A two-dimensional exciton near a metal gate

At the distance d = 1 begins a metal, so v = 1/r − 1/√(r² + 4). In excitonic units the relative motion in the continuum plane has H = −½∇² + V, with V = −v. Enclose E, the second level with angular momentum m = 0.

Bounds are rounded outwards (lower ones down, upper ones up). Gaps and percentages come from the printed numbers.

Near 0, v ≈ 1/r − 0.5, and far out v ≈ 2/r³. Since V ≥ −1/r, the Coulomb level with one node, n = 3/2, gives E ≥ −1²/(2·1.5²) = −2/9.

Some values, each from the unrounded v:
r | r·v | V
0.5 | 0.757 | −1.51
2 | 0.293 | −0.146
4 | 0.106 | −0.0264
8 | 0.0299 | −0.00373
10 | 0.0194 | −0.00194
20 | 0.00496 | −2.48e-4
40 | 0.00125 | −3.12e-5
80 | 3.12e-4 | −3.90e-6

Temple's E ≥ ⟨H⟩ − variance/(ρ − ⟨H⟩) needs a floor ρ under all but two levels of m = 0. Counting nodes in a staircase below V gives ρ = −0.00001.

Lehmann's and Ritz's bounds from (1 + (α − 2)r)exp(−αr), with a geometric sequence of α chosen afresh in each row. The moments (uncertified) are Ritz's, and the variance is that of the mixture with the highest Temple bound. Gaps are relative to the binding at the best upper bound.
functions | first α | ratio | ⟨r⟩ | ⟨v⟩ | variance | lower | upper | gap/binding | seconds, given the α
2 | 0.004 | 1.2 | 494 | 7.07e-7 | – | no bound | 0.000011 | – | 0.02
3 | 0.11 | 3 | 14.0 | 0.0154 | 2.1e-6 | −0.0031 | −0.0011 | 1.7 | 0.04
4 | 0.1 | 3 | 14.7 | 0.0151 | 1.1e-6 | −0.0022 | −0.0011 | 0.96 | 0.04
6 | 0.1 | 2 | 14.5 | 0.0151 | 8.0e-7 | −0.00184 | −0.00112 | 0.63 | 0.05
9 | 0.08 | 1.5 | 15.7 | 0.0145 | 1.8e-8 | −0.001158 | −0.001143 | 0.013 | 0.07
13 | 0.05 | 1.5 | 15.8 | 0.0145 | 1.4e-10 | −0.00114365 | −0.00114353 | 1.0e-4 | 0.09
18 | 0.06 | 1.3 | 15.8 | 0.0145 | 3.1e-13 | −0.00114353417 | −0.00114353403 | 1.2e-7 | 0.1

So −0.00114353417 ≤ E ≤ −0.00114353403. Half of the variance comes from r < 3.0 with three functions, and from r < 110 with 18. Relative to the binding energy, the earlier lower bound falls short of the best upper one by 19300% (Coulomb).

Varying d:
d | lower | upper
1 | −0.0011436 | −0.0011435
1.4 | −0.0120448 | −0.0120444
2.8 | −0.0732871 | −0.0732870
Two more cases were skipped as too weakly bound, if bound at all.